Two-sided bounds on the π ionization energies of dibenzofuran

Dibenzofuran, C₁₂H₈O, has the SMILES c1ccc2c(c1)oc1ccccc12, whose order numbers its heavy atoms. It is held planar, with these (y, z) in Å and their images under y → −y: C1 (−3.40, 0.41), C2 (−3.06, −0.96), C3 (−1.73, −1.36), C4 (−0.73, −0.39), C5 (−1.10, 0.97), C6 (−2.42, 1.40), O7 (0, 1.80). Hydrogens lie on the outer bisectors, with C–H = 1.09 Å. Ĥ is the Coulomb Hamiltonian of 8 of its 14 valence π electrons (80 electrons in all are frozen) in 8 orbitals: π₄² π₅² π₆² π₇² of Hartree–Fock (RHF) in 6-31G, and the lowest 4 of the 6 virtual π combinations closest to the STO-3G space. Its rounded integrals define a finite-basis problem, not the continuum one. Energies are in eV, with totals counted from E(RHF) = −533.747 Eh. The Fock levels are π₄ −10.63 (17% each on C1 and C10), π₅ −9.61 (14% each on C12 and C3), π₆ −8.57, π₇ −8.10 (17% each on C1 and C10), π₈ 4.62 (16% each on C1 and C10), π₉ 5.91 (15% each on C11 and C2), π₁₀ 6.50 (15% each on C5 and C8) and π₁₁ 7.45 (18% each on C1 and C10). Percentages are uncertified weights of orbitals on atoms and, below, of vectors in excitations i → a of the RHF determinant (only the largest are listed).

ψ is the lowest of 900 ¹A₁ states (in C₂v). Bound the vertical ionization energies I₁ ≤ I₂ ≤ …, counted within each symmetry, to ²A₂ and ²B₁ states of C₁₂H₈O⁺ in the same orbitals, with trial spaces of up to n + 1 holes and n particles (1h, 2h1p, …) and sharp floors under higher levels. Bounds are rounded outwards. Widths are taken from the printed bounds; other table entries, intermediate steps and diagnostics use unrounded values.

As exceptions, the intervals for I + ε and comparisons between bounds come from the printed numbers. In the tables, the Ritz value θ₁ is an upper bound, and so is rounded up.

A converged Temple bound fixes ψ's energy at −1.8857. Counted from there, Ritz values θ_j are upper bounds on I_j. Let W be the Gram matrix of their residuals, with W₁₁ = σ₁². Let β_m be level m + 1, rounded down after an untimed diagonalization and proved by a Cholesky factorization, so that I_(m+1) ≥ β_m. If θ_m < β_m, the eigenvalues of the m×m matrix θ_j δ_jk − W_jk/√((β_m − θ_j)(β_m − θ_k)) are lower bounds on I₁ to I_m (Lehmann; Temple for m = 1).

²A₂ has 1176 states, beginning with 92% π₇ hole, 91% π₅ hole, 49% π₆ π₇ → π₈ and 34% π₆ π₇ → π₁₀, and β₁ = 9.80, β₂ = 14.87 and β₃ = 15.68. The bare π₇ hole has θ = 8.097 + 1.886, and 11% of its variance is from 2h1p terms; its largest part is 12% π₅ π₆ π₇ → π₉ π₁₀. At 3h2p, θ₁ = 8.459, θ₂ = 9.898, W₁₁ = 3.012, W₂₂ = 3.095 and |W₁₂| = 0.02102. Temple gives I₁ ≥ 8.459 − 3.012/(9.80 − 8.459) ≈ 6.21. For m = 2 the diagonal is 8.459 − 3.012/6.411 = 7.99 and 9.898 − 3.095/4.972 = 9.28, and the coupling 0.02102/√(6.411×4.972) = 0.00372, so I₁ ≥ 7.98 and I₂ ≥ 9.27.
space | size | ms | θ₁ | σ₁ | I₁ ≥ (m = 1) | I₁ ≥ (m = 2) | I₁ ≥ (m = 3) | I₂ without β₁
1h | 2 | 4 | 9.99 | 5.64 | – | 1.97 | – | [3.47, 11.50]
2h1p | 34 | 5 | 9.68 | 5.15 | −200 | 3.68 | – | [4.57, 11.19]
3h2p | 206 | 9 | 8.46 | 1.74 | 6.21 | 7.98 | – | [9.27, 9.90]
4h3p | 588 | 42 | 8.43 | 1.40 | 7.00 | 8.12 | 8.15 | [9.48, 9.87]
5h4p | 970 | 160 | 8.3760 | 0.266 | 8.3262 | 8.3650 | 8.3662 | [9.799, 9.811]
6h5p | 1142 | 250 | 8.3753 | 0.180 | 8.3525 | 8.3702 | 8.3708 | [9.8029, 9.8099]
At 2h1p, m = 2 is 35 times as tight as Temple.

²B₁ has 1176 states, beginning with 91% π₆ hole, 89% π₄ hole, 54% π₇² → π₈ and 23% π₅ π₇ → π₈, and β₁ = 10.71, β₂ = 14.51 and β₃ = 15.61. The bare π₆ hole has θ = 8.571 + 1.886, and 11% of its variance is from 2h1p terms; its largest part is 12% π₄ π₆ π₇ → π₈ π₁₁. At 3h2p, Temple gives I₁ ≥ 8.876 − 1.764²/(10.71 − 8.876) ≈ 7.17.
space | size | ms | θ₁ | σ₁ | I₁ ≥ (m = 1) | I₁ ≥ (m = 2) | I₁ ≥ (m = 3) | I₂ without β₁
1h | 2 | 5 | 10.46 | 5.72 | −119 | −3.99 | – | [2.39, 12.52]
2h1p | 34 | 7 | 10.15 | 5.26 | −39.07 | 0.35 | – | [3.79, 12.13]
3h2p | 206 | 10 | 8.88 | 1.76 | 7.17 | 8.32 | −91.87 | [9.87, 10.83]
4h3p | 588 | 41 | 8.85 | 1.46 | 7.70 | 8.46 | 8.52 | [10.28, 10.78]
5h4p | 970 | 120 | 8.7904 | 0.260 | 8.7552 | 8.7785 | 8.7804 | [10.698, 10.717]
6h5p | 1142 | 180 | 8.7899 | 0.193 | 8.7704 | 8.7833 | 8.7843 | [10.7064, 10.7158]
At 2h1p, m = 2 is 5.0 times as tight as Temple. At 3h2p, m = 3 is 59 times looser than Temple.

The best bounds, including those from β, compare with Koopmans' theorem (ε is the Fock level, as rounded) as follows, for the distinct tabulated levels enclosed to within 2 eV:
state | largest part | I | width/I | Koopmans' −ε | I + ε
1 ²A₂ | 92% π₇ hole | [8.3708, 8.3753] | 0.054% | 8.10 | [0.2708, 0.2753]
1 ²B₁ | 91% π₆ hole | [8.7843, 8.7899] | 0.064% | 8.57 | [0.2143, 0.2199]
2 ²A₂ | 91% π₅ hole | [9.8029, 9.8099] | 0.071% | 9.61 | [0.1929, 0.1999]
2 ²B₁ | 89% π₄ hole | [10.71, 10.7158] | 0.054% | 10.63 | [0.0800, 0.0858]